The quadrupole polarizability of a sextic sombrero well, in three dimensions

One particle moves in the 3D continuum with H = −½∇² + V and V = −5r² + 2r⁶. The positive function ψ = exp(−r⁴/2) solves Hψ = Eψ with E = 0, and so is the ground state. For W = r² P₂(cos θ), bound α = 2⟨Wψ|(H − E)⁻¹|Wψ⟩/⟨ψ|ψ⟩ from both sides, using only averages in ψ. Bounds are rounded outwards. Widths are taken from the printed bounds; other table entries, intermediate steps and diagnostics use unrounded values.

As an exception, percentages come from the printed numbers.

The density ψ² has ⟨r²⟩ ≈ 0.739669, ⟨r⁴⟩ ≈ 0.750000 and ⟨r⁶⟩ ≈ 0.924586. With u = rψ′/ψ, ⟨u²r²⟩ ≈ 8.32127, ⟨u²r⁴⟩ ≈ 14.4375 and ⟨u²r⁶⟩ ≈ 27.0441, and by parts ⟨2urᵏ⟩ = −(k + 3)⟨rᵏ⟩. The angular factor Y = P₂(cos θ) has mean square 1/5, and −r²∇²Y = 6Y.

For a trial response Fψ, the energy above E is ½⟨|∇F|²⟩, so Hylleraas's principle reads α ≥ ⟨4FW − |∇F|²⟩. With F = f(r)Y this is (1/5)⟨4fr² − f′² − 6f²/r²⟩. The best multiple of r² gives Kirkwood's α ≥ (1/5)×1.5000²/7.3967 ≈ 0.06083. Adding r⁴ gives the matrix [7.39669, 10.5000; 10.5000, 20.3409] and source v = (1.50000, 1.84917), so f = 0.2760 r² − 0.05154 r⁴ and α ≥ (1/5)×0.318630 ≈ 0.063726.

From above, take any flow J that carries the induced charge, −∇·(ψ²J) = 2ψ²W. Then ⟨4FW − |∇F|²⟩ = ⟨|J|² − |J − ∇F|²⟩, so α ≤ ⟨|J|²⟩ (Thomson's principle), with no need for a gap. For J = aY r̂ + br∇Y, any a(r) fixes 6b = 2r³ + ra′ + (2 + 2u)a, and α ≤ (1/5)⟨a² + 6b²⟩. A purely angular flow gives α ≤ (2/15)⟨r⁶⟩ ≈ 0.1233. For a = cr, the bound is (1/30)[3.69834 − 2×6.00000c + Bc²], with B = 4×8.32127 − 15×0.739669 ≈ 22.190. At c ≈ 0.2704 it is α ≤ 0.06920. Two terms have B = [22.1901, 31.5000; 31.5000, 53.6260] and the source 4v, so a = 0.4489 r − 0.1258 r³ and α ≤ 0.064502.

With n terms on each side (powers 2, 4, 6, 8, … in f, and one lower in a):
n | ms | α ≥ | α ≤ | width/α
1 | 0.7 | 0.0608 | 0.0692 | 13%
2 | 1 | 0.06372 | 0.06451 | 1.2%
3 | 3 | 0.063903 | 0.063986 | 0.13%
4 | 4 | 0.0639168 | 0.0639261 | 0.015%
6 | 7 | 0.06391796 | 0.06391809 | 0.00020%
8 | 15 | 0.0639179697 | 0.0639179715 | 2.8×10⁻⁶%

Before rounding, the width is exactly ⟨|J − ∇F|²⟩. The flow accounts for 63% of it at n = 1 and 75% at n = 2. Kirkwood's value, 0.0608380, is 4.8% too low. Read backwards with the last row, Unsöld's α ≤ 2⟨W²⟩/Δ limits the gap Δ from E to this channel's spectrum to at most 4.694.